Bottom of the lowest band, from local energies, in a hexagonal lattice with space group P3̄m1

A particle in the infinite continuum has H = −∇² + V, where

V = 0.1 C₁ − 0.1 C₂
C₁ = cos x + cos y + cos(x − y)
C₂ = cos(x + z) + cos(y − z) + cos(x − y − z)

The coordinates are the phases bᵢ·r of the cell's reciprocal basis, so ∇² = ∂x² + ∂x∂y + ∂y² + 1.5∂z², with energies in units of ħ²b₁²/2m. Reciprocal vectors G = (h, j, l) have integer entries, and |G|² = h² + hj + j² + 1.5l². Bound the least energy E₀, which is measured from V's mean.

Bounds are rounded outwards (lower ones down, upper ones up). Percentages come from the printed numbers.

Term by term V ≥ −(0.1×3 + 0.1×3) = −0.6, and subdividing the cell proves V ≥ v = −0.451. To improve on E₀ ≥ −0.451, write H = (∇ + ∇S)†·(∇ + ∇S) + ε, with S real and periodic. Here ε = V + ∇²S − |∇S|² is the local energy of exp(−S). The first term is nonnegative and annihilates exp(−S), so min ε ≤ E₀ ≤ max ε (Barta).

Build S from C₁ and C₂. Each symmetrized wave C below has −∇²C = tC, so its coefficient in ∇Cᵢ·∇Cⱼ is that in CᵢCⱼ times (tᵢ + tⱼ − t)/2.

wave | t | size at most
C₁ | 1 | 3
C₂ | 2.5 | 3
C₃ = cos z | 1.5 | 1
C₄ = cos(x − z) + cos(y + z) + cos(x − y + z) | 2.5 | 3
C₅ = cos(2x − y) + cos(x − 2y) + cos(x + y) | 3 | 3
C₆ = cos 2x + cos 2y + cos(2x − 2y) | 4 | 3
C₇ = [cos(2x − y) + cos(x − 2y) + cos(x + y)] cos z | 4.5 | 3
C₈ = cos(2x + z) + cos(2y − z) + cos(2x − 2y − z) | 5.5 | 3
C₉ = cos(x − 2z) + cos(y + 2z) + cos(x − y + 2z) | 7 | 3
C₁₀ = cos(2x + 2z) + cos(2y − 2z) + cos(2x − 2y − 2z) | 10 | 3

C₁² = 3/2 + C₁ + C₅ + (1/2) C₆, so |∇C₁|² = 3/2 + (1/2) C₁ − (1/2) C₅ − (1/2) C₆
C₁C₂ = (3/2) C₃ + C₄ + C₇ + (1/2) C₈, so ∇C₁·∇C₂ = (3/2) C₃ + (1/2) C₄ − (1/2) C₇ − (1/2) C₈
C₂² = 3/2 + C₅ + C₉ + (1/2) C₁₀, so |∇C₂|² = 15/4 + C₅ − C₉ − (5/4) C₁₀

For S = s₁C₁ + s₂C₂, ε has mean −1.5 s₁² − 3.75 s₂², and its terms include C₁ times 0.1 − s₁ − 0.5 s₁² and C₂ times −0.1 − 2.5 s₂.

The coefficients 0.1 and −0.04 would make ∇²S cancel V. Tuned for a term-by-term estimate, S = 0.095 C₁ − 0.04 C₂ gives
ε = −0.0195375 + 0.0004875 C₁ + 0.0114 C₃ + 0.0038 C₄ + 0.0029125 C₅ + 0.0045125 C₆ − 0.0038 C₇ − 0.0038 C₈ + 0.0016 C₉ + 0.002 C₁₀.
The waves add up to at most 0.08014 in size, so E₀ ≥ −0.0997.

Tuned for the true minimum, S = 0.083 C₁ − 0.04 C₂ gives
ε = −0.0163335 + 0.0135555 C₁ + 0.00996 C₃ + 0.00332 C₄ + 0.0018445 C₅ + 0.0034445 C₆ − 0.00332 C₇ − 0.00332 C₈ + 0.0016 C₉ + 0.002 C₁₀.
At (π, π/2, π), ε ≈ −0.0417, and subdivision proves −0.0474 ≤ ε ≤ 0.052 everywhere.

Since min ε is concave in S, it can be maximized numerically, and then proved by subdivision. The listed waves join S in order of their terms' sizes in the last ε above. The shortfall is measured from the upper end of −0.0196972 ≤ E₀ ≤ −0.0196971, which Ritz's method and a Schur complement give in 741 fully symmetric functions (the ground state is positive, so it has that symmetry).

waves in S | rounded coefficients of C₁, C₂ | E₀ ≥ | relative shortfall | time
C₁ and C₂ | 0.083, −0.040 | −0.0473 | 140% | 61 ms
+ C₃, C₆ | 0.091, −0.040 | −0.0385 | 95% | 0.1 s
+ C₄, C₇, C₈ | 0.094, −0.039 | −0.0265 | 35% | 0.3 s
+ C₅, C₉, C₁₀ | 0.095, −0.040 | −0.0213 | 8.1% | 0.7 s
+ 10 more from the previous row's ε | 0.096, −0.040 | −0.01998 | 1.4% | 0.8 s
+ 20 more from the previous row's ε | 0.095, −0.040 | −0.019718 | 0.11% | 1.4 s

Add one wave to C₁ and C₂ and optimize again, for six of the eight others. C₃ with a rounded coefficient of 0.0089 gives E₀ ≥ −0.0450 (removing 8.3% of the shortfall), C₆ with 0.0012 gives −0.0405 (25%), C₈ with −0.00082 gives −0.0448 (9.1%) and C₁₀ with 0.00041 gives −0.0391 (30%). C₄ and C₇ each remove little or nothing.

Second-order perturbation theory gives −0.1²×(3/2)/1 − 0.1²×(3/2)/2.5 ≈ −0.02100, which is provably too low, by about 6.6% of |E₀|.